Ground-state bootstrap of three planar rotors with antiferromagnetic coupling

The angles φⱼ have period 2π, and nⱼ = −i ∂/∂φⱼ has no cut-off. H = n₁² + n₂² + n₃² + V, with
  V = −cos φ₁ − cos φ₂ − cos φ₃ + 3 cos(φ₁ − φ₂) + 3 cos(φ₂ − φ₃).
Bound the ground energy E₀ on both sides.

Bounds, including derived ones, are rounded outwards (lower ones down, upper ones up). Gaps and growth factors come from the printed numbers.

The ground state is invariant under (φ₁, φ₂, φ₃) → (−φ₁, −φ₂, −φ₃) and (φ₁, φ₃) → (φ₃, φ₁). For an angle θ, write i[H, θ] = 2κm with [θ, m] = i, and V′ = i[m, V]. The stationarity of m sin tθ is the recursion 2κt⟨m cos tθ m⟩ = ⟨V′ sin tθ⟩ − ½κt³⟨cos tθ⟩. For instance, at t = 1:
  θ = φ₁: κ = 1, m = n₁, V′ = sin φ₁ − 3 sin(φ₁ − φ₂)
    ⟨m cos θ m⟩ = 0.25 − 0.25⟨cos φ₁⟩ − 0.75⟨cos φ₂⟩ − 0.25⟨cos 2φ₁⟩ + 0.75⟨cos(2φ₁ − φ₂)⟩
  θ = φ₁ − φ₂: κ = 2, m = 0.5n₁ − 0.5n₂, V′ = 0.5 sin φ₁ − 0.5 sin φ₂ − 3 sin(φ₁ − φ₂) + 1.5 sin(φ₂ − φ₃)
    ⟨m cos θ m⟩ = (−6 + ⟨cos φ₁⟩ + ⟨cos φ₂⟩ − 3⟨cos(φ₁ − φ₃)⟩ − 4⟨cos(φ₁ − φ₂)⟩ − ⟨cos(2φ₁ − φ₂)⟩ − ⟨cos(φ₁ − 2φ₂)⟩ + 6⟨cos(2φ₁ − 2φ₂)⟩ + 3⟨cos(φ₁ − 2φ₂ + φ₃)⟩)/16
  θ = φ₂: κ = 1, m = n₂, V′ = sin φ₂ + 3 sin(φ₁ − φ₂) − 3 sin(φ₂ − φ₃)
    ⟨m cos θ m⟩ = 0.25 − 0.75⟨cos φ₁⟩ − 0.25⟨cos φ₂⟩ − 0.75⟨cos φ₃⟩ − 0.25⟨cos 2φ₂⟩ + 0.75⟨cos(φ₁ − 2φ₂)⟩ + 0.75⟨cos(2φ₂ − φ₃)⟩

For a real periodic F, H is the local energy ε = (H exp F)/exp F plus a positive form in the operators ∂ⱼ − ∂ⱼF. Take
  F = 0.4 cos φ₁ + 0.4 cos φ₃ − 0.6 cos(φ₁ − φ₂) − 0.6 cos(φ₂ − φ₃)
  ∂₁F = −0.4 sin φ₁ + 0.6 sin(φ₁ − φ₂)
  ∂₂F = −0.6 sin(φ₁ − φ₂) + 0.6 sin(φ₂ − φ₃)
  ∂₃F = −0.4 sin φ₃ − 0.6 sin(φ₂ − φ₃)
  ε = −0.88 − 0.6 cos φ₁ − 0.52 cos φ₂ − 0.6 cos φ₃ + 0.08 cos 2φ₁ − 0.36 cos(φ₁ − φ₃) + 1.8 cos(φ₁ − φ₂) + 1.8 cos(φ₂ − φ₃) + 0.08 cos 2φ₃ − 0.24 cos(2φ₁ − φ₂) − 0.24 cos(φ₂ − 2φ₃) + 0.36 cos(2φ₁ − 2φ₂) + 0.36 cos(φ₁ − 2φ₂ + φ₃) + 0.36 cos(2φ₂ − 2φ₃)
A sum of squares proves ε ≥ −4.17, so E₀ ≥ −4.17.

At level L, an operator O combines products of up to L of V's exponentials, and of up to L − 1 with one nⱼ. Every state has ⟨O†O⟩ ≥ 0, and the ground state is stationary and has ⟨O†[H, O]⟩ ≥ 0 too. The least and greatest ⟨H⟩ that they allow bound E₀, by exactly checked semidefinite duals. The gap is from the lower bound to the best trial energy, relative to the energy gained from V, −E₀ ≈ 3.44.

L | operators | lower, from ⟨O†O⟩ alone | lower | upper | gap | seconds
1 | 14 | −3.88 | −3.78 | none | 0.098 | 0.2
2 | 78 | −3.483 | −3.455 | −2.52 | 0.0035 | 4

Trial states give E₀ ≤ −2.97 (a product state) and E₀ ≤ −3.443 (all |nⱼ| ≤ 9). With constraints left out at level 2:

restriction | lower | distance from the best trial energy grows by
only multiples of one term's angle | −3.463 | ×1.7
no product of two exponentials | −3.499 | ×4.7
no new operator uses φ₁ or φ₃ | −3.475 | ×2.7
no new operator uses φ₁ − φ₂ or φ₂ − φ₃ | −3.520 | ×6.4
no new operator uses φ₂ | −3.460 | ×1.4

The constraints bound other means too. The last two columns are uncertified.

mean of | certified at level 2, with ⟨H⟩ ≤ the trial energy | an optimum of ⟨O†O⟩ ≥ 0 at level 1 | product state
cos(φ₁ − φ₂) | [−0.725, −0.712] | −0.72 | −0.66
cos φ₁ | [0.651, 0.696] | 0.66 | 0.81
cos φ₂ | [−0.646, −0.597] | −0.58 | −0.82
n₁² | [0.507, 0.540] | 0.41 | 0.59
n₁n₂ | [−0.267, −0.250] | −0.21 | 0 within 10⁻⁴

The mean of −cos φ₂ is provably positive, so that term is frustrated. O = 0.9 sin φ₁ − sin φ₂ + 0.9 sin φ₃ has zero mean, ⟨O[H, O]⟩ ≤ 1.584 and ⟨O²⟩ ≥ 2.086, so E₁ − E₀ ≤ 0.760 (diagonalization gives 0.598). Second-order perturbation theory gives −6.00, which is provably too low. The harmonic approximation min V + ½Σω, with min V ≈ −7 and ω ≈ 0.68, 2.83, 4.19, gives −3.15, which is provably too high.